Temple and Schur bounds for Cu₅ as a triangular bipyramid

All 5 sites are Cu²⁺ (s = 1/2). H = Σ J Sᵢ·Sⱼ over 9 bonds (model values, cm⁻¹):
J = 80 on 2–5
J = 60 on 1–4, 1–5, 2–4, 3–4, 3–5
J = 20 on 1–2, 1–3, 2–3
Bound E(S), the lowest energy of total spin S, and find the ground state's spin.

Bounds are rounded outwards (lower ones down, upper ones up), and the squared elements w and the terms of Schur's sum are rounded up. Errors and differences come from the printed numbers.

With S(…) summing spins, H is H₀ = 20 S₁·S₃ + 20 S(1,3)·S₂ + 60 S(1,2,3)·S(4,5) plus V = 20 S₂·S₅. If S(1,3), S(1,2,3) and S(4,5) have spins a, b and c, H₀ has Kambe's levels ε = −20 b(b+1) − 30 c(c+1) + 30 S(S+1) − 22.5. Also 20 S₂·S₅ ≥ −20×(1/2)×(1/2 + 1) = −15.

By Weyl, a sector's nth level is at least its nth ε − 15; ρ is this bound for n = 2. Its first Kambe state has ⟨H⟩ = η ≥ E, where each bond of V adds J × projection factors × the dot product of the groups it joins. V's squared elements w to other states follow from 6j symbols, and only nonzero ones are listed. Temple gives E ≥ η − Σw/(ρ − η) if η < ρ. The Schur complement gives E ≥ L if L < ρ and Σ w/(ε − 15 − L) ≤ η − L.

S = 1/2, 5 multiplets: (a, b, c) = (1, 3/2, 1) at ε = −135, (0, 1/2, 1) at −75, (1, 1/2, 1) at −75, (0, 1/2, 0) at −15, …
  η = −135 + 20×(1/3)×(1/2)×(−5/2) = −430/3, between −143.3334 and −143.3333, and ρ = −90.
  To (1, 1/2, 1) at −75: w = 20²×1/18 < 22.23
  To (1, 1/2, 0) at −15: w = 20²×1/6 < 66.67
  Temple: E ≥ −143.3334 − 88.9/53.3333 ≥ −145.001.
  Schur: L = −144.326 works, as 22.23/54.326 + 66.67/114.326 ≤ 0.4092 + 0.5832 = 0.9924 ≤ 0.9926.

S = 3/2, 4 multiplets: (a, b, c) = (1, 3/2, 1) at ε = −45, (0, 1/2, 1) at 15, (1, 1/2, 1) at 15, (1, 3/2, 0) at 15.
  η = −45 + 20×(1/3)×(1/2)×(−1) = −145/3, between −48.3334 and −48.3333, and ρ = 0.
  To (1, 1/2, 1) at 15: w = 20²×5/36 < 55.56
  To (1, 3/2, 0) at 15: w = 20²×5/48 < 41.67
  Temple: E ≥ −48.3334 − 97.23/48.3333 ≥ −50.346.
  Schur: L = −50.268 works, as 55.56/50.268 + 41.67/50.268 ≤ 1.1053 + 0.829 = 1.9343 ≤ 1.9346.

Diagonalization certifies −144.1804 ≤ E(1/2) ≤ −144.1803. Errors from that upper end, relative to η − E ≈ −143.3333 + 144.1803 = 0.847, with Schur and Ritz keeping the lowest Kambe states exactly:
  Weyl: ≥ −150 (687%)
  Temple: ≥ −145.001 (96.9%)
  1 state: ≥ −144.326 (17%), ≤ −143.3333 (100%)
  3 states: ≥ −144.251 (8.3%), ≤ −143.642 (64%)
Second-order perturbation theory, −143.3333 − 22.23/60 − 66.67/120 ≈ −144.259, is too low by 9.3% of η − E.

For other spins Weyl gives E(5/2) ≥ 90 from (1, 3/2, 1). So S = 1/2 is lowest, by between −50.268 + 144.1803 = 93.9123 and −48.3333 + 144.1804 = 95.8471 cm⁻¹.